What does it cost to align the spins of Md⁸⁰⁺?

Md⁸⁰⁺ (scandium-like mendelevium) has 21 electrons and a fixed nucleus, with H = Σᵢ(−½∇ᵢ² − 101/rᵢ) + W (continuum, nonrelativistic, atomic units), where W sums 1/rᵢⱼ over 210 pairs. Bound the lowest energy E(S) at total spin S = 1/2, 5/2, 7/2, 9/2, 11/2, 13/2, 17/2, 19/2 and 21/2, and compare it with the ground state's, E₀.

Bounds, including those on the percentage cost of full polarization, are rounded outwards (lower ones down, upper ones up). Gaps and percentages come from the printed numbers.

The Hartree–Fock determinant [Ar] 3d³ ⁴F gives E₀ ≤ −24392. A multiplet of spin S or more has a component with 21/2 + S electrons up and 21/2 − S down, which fill levels separately. Without W, shell n holds n² of each at −5100.5/n²:

S | up, by shell | down, by shell | Σ 1/(2n²) | E(S) ≥
1/2 | 1 + 4 + 6 | 1 + 4 + 5 | 47/18 | −26636
5/2 | 1 + 4 + 8 | 1 + 4 + 3 | 47/18 | −26636
7/2 | 1 + 4 + 9 | 1 + 4 + 2 | 47/18 | −26636
9/2 | 1 + 4 + 9 + 1 | 1 + 4 + 1 | 745/288 | −26389
11/2 | 1 + 4 + 9 + 2 | 1 + 4 | 41/16 | −26141
13/2 | 1 + 4 + 9 + 3 | 1 + 3 | 79/32 | −25184
17/2 | 1 + 4 + 9 + 5 | 1 + 1 | 73/32 | −23272
19/2 | 1 + 4 + 9 + 6 | 1 | 35/16 | −22315
21/2 | 1 + 4 + 9 + 7 | 0 | 55/32 | −17533

This already excludes S ≥ 17/2 for the ground state. Smearing the 21 electrons to Gaussians of width s lowers their repulsion, and their difference from a screening charge (charges q shaped like exp(−r²/a²)) has a positive Coulomb energy. Dropping that square gives Onsager's inequality W ≥ Σᵢu(rᵢ) − D, with u(r) = maxₛ[Σq erf(r/√(a² + s²))/r − 1/(√(2π)s)] and D = ΣΣqq′/√(π(a² + a′²)). That leaves independent electrons, whose lowest levels we add up. In −½∇² − 101/r + u with no condition on the spin, (q, a) = (1.9, 0.015), (6.6, 0.043), (12.4, 0.12) gives D ≤ 2266.31 and, per electron, the lower bounds 1s² −4765.99, 2s² −1047.15, 2p⁶ −1028.09, 3s² −424.72, 3p⁶ −416.47, 3d³ −402.41, so E₀ ≥ −22350.31 − 2266.31 ≥ −24617.

Refitting the screening for each S, and taking a determinant of that spin, brackets each excitation energy:

S | determinant | E(S) ≤ | E(S) ≥ | E(S) − E₀
1/2 | [Ar] 3d³ | −24391 | −24617 | 0 to 226
5/2 | [Ne] 3s² 3p⁵ 3d⁴ | −24378 | −24603 | 0 to 239
7/2 | [Ne] 3s² 3p⁴ 3d⁵ | −24366 | −24589 | 0 to 251
9/2 | [Ne] 3s² 3p³ 3d⁵ 4s | −24184 | −24400 | 0 to 433
11/2 | [Ne] 3s 3p³ 3d⁵ 4s 4p | −23988 | −24199 | 193 to 629
13/2 | 1s² 2s² 2p⁵ 3s 3p³ 3d⁵ 4s 4p² | −23192 | −23387 | 1005 to 1425
17/2 | 1s² 2s² 2p³ 3s 3p³ 3d⁵ 4s 4p³ 4d | −21567 | −21729 | 2663 to 3050
19/2 | 1s² 2s 2p³ 3s 3p³ 3d⁵ 4s 4p³ 4d² | −20726 | −20871 | 3521 to 3891
21/2 | 1s 2s 2p³ 3s 3p³ 3d⁵ 4s 4p³ 4d³ | −16133 | −16240 | 8152 to 8484

Here are the certificates for four of these rows. For S = 9/2, (q, a) = (1.5, 0.014), (4.9, 0.038), (8.1, 0.082), (6.4, 0.16) and D ≤ 2210.64 (the unrounded sum of self-energies near 64.1, 252, 319, 102 and cross terms near 205, 165, 67.4, 496, 215, 325). For S = 11/2, (q, a) = (1.6, 0.014), (5.8, 0.041), (8.9, 0.093), (4.7, 0.2) and D ≤ 2176.75 (the unrounded sum of self-energies near 72.9, 327, 340, 44.1 and cross terms near 242, 171, 42.3, 573, 151, 214). For S = 17/2, (q, a) = (1.7, 0.015), (3.4, 0.039), (8.8, 0.094), (7.1, 0.22) and D ≤ 1758.72 (the unrounded sum of self-energies near 76.9, 118, 329, 91.4 and cross terms near 156, 177, 61.8, 332, 122, 295). For S = 21/2, (q, a) = (1.2, 0.02), (4, 0.05), (7.8, 0.11), (8, 0.23) and D ≤ 1450.96 (the unrounded sum of self-energies near 28.7, 128, 221, 111 and cross terms near 101, 94.5, 46.9, 291, 153, 276). Lower bounds on the filled levels:

subshell | S = 9/2 | S = 11/2 | S = 17/2 | S = 21/2
1s | 1↑ 1↓ −4773.24 | 1↑ 1↓ −4774.80 | 1↑ 1↓ −4821.31 | 1↑ −4877.55
2s | 1↑ 1↓ −1049.63 | 1↑ 1↓ −1051.61 | 1↑ 1↓ −1078.66 | 1↑ −1101.02
2p | 3↑ 3↓ −1031.05 | 3↑ 3↓ −1033.09 | 3↑ −1064.00 | 3↑ −1090.68
3s | 1↑ 1↓ −426.39 | 1↑ −427.66 | 1↑ −438.04 | 1↑ −446.05
3p | 3↑ −418.25 | 3↑ −419.61 | 3↑ −431.26 | 3↑ −440.48
3d | 5↑ −404.05 | 5↑ −405.65 | 5↑ −419.56 | 5↑ −429.77
4s | 1↑ −229.07 | 1↑ −229.48 | 1↑ −233.43 | 1↑ −236.43
4p | empty | 1↑ −225.77 | 3↑ −230.15 | 3↑ −233.54
4d | empty | empty | 1↑ −224.65 | 3↑ −228.22

So E(9/2) ≥ −22188.89 − 2210.64 ≥ −24400, E(11/2) ≥ −22021.35 − 2176.75 ≥ −24199, E(17/2) ≥ −19970.09 − 1758.72 ≥ −21729 and E(21/2) ≥ −14788.66 − 1450.96 ≥ −16240. As −24199 > −24392, every ground state of Md⁸⁰⁺ has S ≤ 9/2. S = 9/2 is not excluded: its determinant is 208 above the best one, but its gap is 216. Between neighbouring rows the bounds prove E(11/2) < E(13/2), E(13/2) < E(17/2), E(17/2) < E(19/2) and E(19/2) < E(21/2).

Each gap, split by evaluating the steps in the determinant, against its exchange energy X (uncertified):

S | gap | smearing loss | dropped square | the rest | X | gap/X
1/2 | 226 | 102 | 123 | 1 | 249 | 0.91
5/2 | 225 | 101 | 123 | 1 | 252 | 0.89
7/2 | 223 | 100 | 120 | 3 | 255 | 0.87
9/2 | 216 | 97 | 118 | 1 | 253 | 0.85
11/2 | 211 | 93 | 115 | 3 | 252 | 0.84
13/2 | 195 | 86 | 107 | 2 | 241 | 0.81
17/2 | 162 | 70 | 90 | 2 | 225 | 0.72
19/2 | 145 | 62 | 81 | 2 | 222 | 0.65
21/2 | 107 | 40 | 65 | 2 | 198 | 0.54

From S = 1/2 to 21/2 the antiparallel pairs, which no Fermi hole keeps apart, go from 110 to 0, and the smearing loss from 41% to 20% of X. Full polarization costs between 33.4% and 34.5% of the total binding energy.